A trapped particle with a non-parabolic dispersion

(a) A particle in three dimensions has the energy K + r², with ħ = 1 and K = 9p² − 4p, where p is the size of its momentum. Enclose its lowest level with angular momentum ℓ = 1, written E₀.
(b) As in (a), with ℓ = 2.
(c) As in (a), with ℓ = 3.

Bounds are rounded outwards (lower ones down, upper ones up). Gaps and percentages come from the rounded numbers as printed.

(a) In momentum space the trap acts as the kinetic energy and K as the potential. Renaming p as r gives H = −∇² + V. Here V = 9r² − 4r. Writing ψ = rYf(r), with Y a spherical harmonic, makes f a radial function in 5 dimensions, with ∇²f = f″ + 4f′/r and weight r⁴.

For real W(r), integrating ‖f′ + Wf‖² by parts gives H = A†A + U, with A = d/dr + W and U = V + div W − W², where div W = W′ + 4W/r (it is enough to treat f that vanish near r = 0). As A†A ≥ 0, E₀ ≥ inf U, and a number lies under U if the difference can be written with no negative term.

With W = ar, U = (9 − a²)r² − 4r + 5a, and inf U is largest near a = 2.64. For W = 8r/3,
  div W = 40/3 and W² = 64r²/9
  U = 17r²/9 − 4r + 40/3
  U − 572/51 = 17r²/9 − 4r + 36/17 = (17/9)(r − 18/17)² ≥ 0
so E₀ ≥ 572/51 > 11.215.

Upper bound. The mean energy of any trial state is at least E₀. The state f = e^(−a²r²/2) has ⟨rⁿ⁺²⟩/⟨rⁿ⟩ = (n + 5)/(2a²) and ⟨r⟩ = 8/(3√π·a), and kinetic energy 5a²/2. So ⟨H⟩ = 5a²/2 + 45/(2a²) − 32/(3√π·a), which has a minimum near a = 1.63, and a = 13/8 gives E₀ ≤ 845/128 + 1440/169 − 256/(39√π) < 11.419.

So 11.215 ≤ E₀ ≤ 11.419, a gap of 1.7% of the height above the bottom of the well (11.9). Numerically (uncertified) E₀ ≈ 11.4162. On the same scale the lower bound misses it by 1.7%, and the upper by 0.024%.

(b) Here V = 9r² − 4r. Writing ψ = r²Yf(r), with Y a spherical harmonic, makes f a radial function in 7 dimensions, with ∇²f = f″ + 6f′/r and weight r⁶.

For real W(r), integrating ‖f′ + Wf‖² by parts gives H = A†A + U, with A = d/dr + W and U = V + div W − W², where div W = W′ + 6W/r (it is enough to treat f that vanish near r = 0).

With W = ar, U = (9 − a²)r² − 4r + 7a, and inf U is largest near a = 2.69. For W = 8r/3,
  div W = 56/3 and W² = 64r²/9
  U = 17r²/9 − 4r + 56/3
  U − 844/51 = 17r²/9 − 4r + 36/17 = (17/9)(r − 18/17)² ≥ 0
so E₀ ≥ 844/51 > 16.5490.

Upper bound. The state f = e^(−a²r²/2) has ⟨rⁿ⁺²⟩/⟨rⁿ⟩ = (n + 7)/(2a²) and ⟨r⟩ = 16/(5√π·a), and kinetic energy 7a²/2. So ⟨H⟩ = 7a²/2 + 63/(2a²) − 64/(5√π·a), which has a minimum near a = 1.64, and a = 33/20 gives E₀ ≤ 7623/800 + 1400/121 − 256/(33√π) < 16.7223.

So 16.5490 ≤ E₀ ≤ 16.7223, a gap of 1.0% of the height above the bottom of the well (17.2). Numerically (uncertified) E₀ ≈ 16.71979. On the same scale the lower bound misses it by 0.99%, and the upper by 0.015%.

(c) Here V = 9r² − 4r. Writing ψ = r³Yf(r), with Y a spherical harmonic, makes f a radial function in 9 dimensions, with ∇²f = f″ + 8f′/r and weight r⁸.

For real W(r), integrating ‖f′ + Wf‖² by parts gives H = A†A + U, with A = d/dr + W and U = V + div W − W², where div W = W′ + 8W/r (it is enough to treat f that vanish near r = 0).

With W = ar, U = (9 − a²)r² − 4r + 9a, and inf U is largest near a = 2.73. For W = 11r/4,
  div W = 99/4 and W² = 121r²/16
  U = 23r²/16 − 4r + 99/4
  U − 2021/92 = 23r²/16 − 4r + 64/23 = (23/16)(r − 32/23)² ≥ 0
so E₀ ≥ 2021/92 > 21.9673.

Upper bound. The state f = e^(−a²r²/2) has ⟨rⁿ⁺²⟩/⟨rⁿ⟩ = (n + 9)/(2a²) and ⟨r⟩ = 128/(35√π·a), and kinetic energy 9a²/2. So ⟨H⟩ = 9a²/2 + 81/(2a²) − 512/(35√π·a), which has a minimum near a = 1.65, and a = 33/20 gives E₀ ≤ 9801/800 + 1800/121 − 2048/(231√π) < 22.1253.

So 21.9673 ≤ E₀ ≤ 22.1253, a gap of 0.70% of the height above the bottom of the well (22.6). Numerically (uncertified) E₀ ≈ 22.12346. On the same scale the lower bound misses it by 0.69%, and the upper by 0.0081%.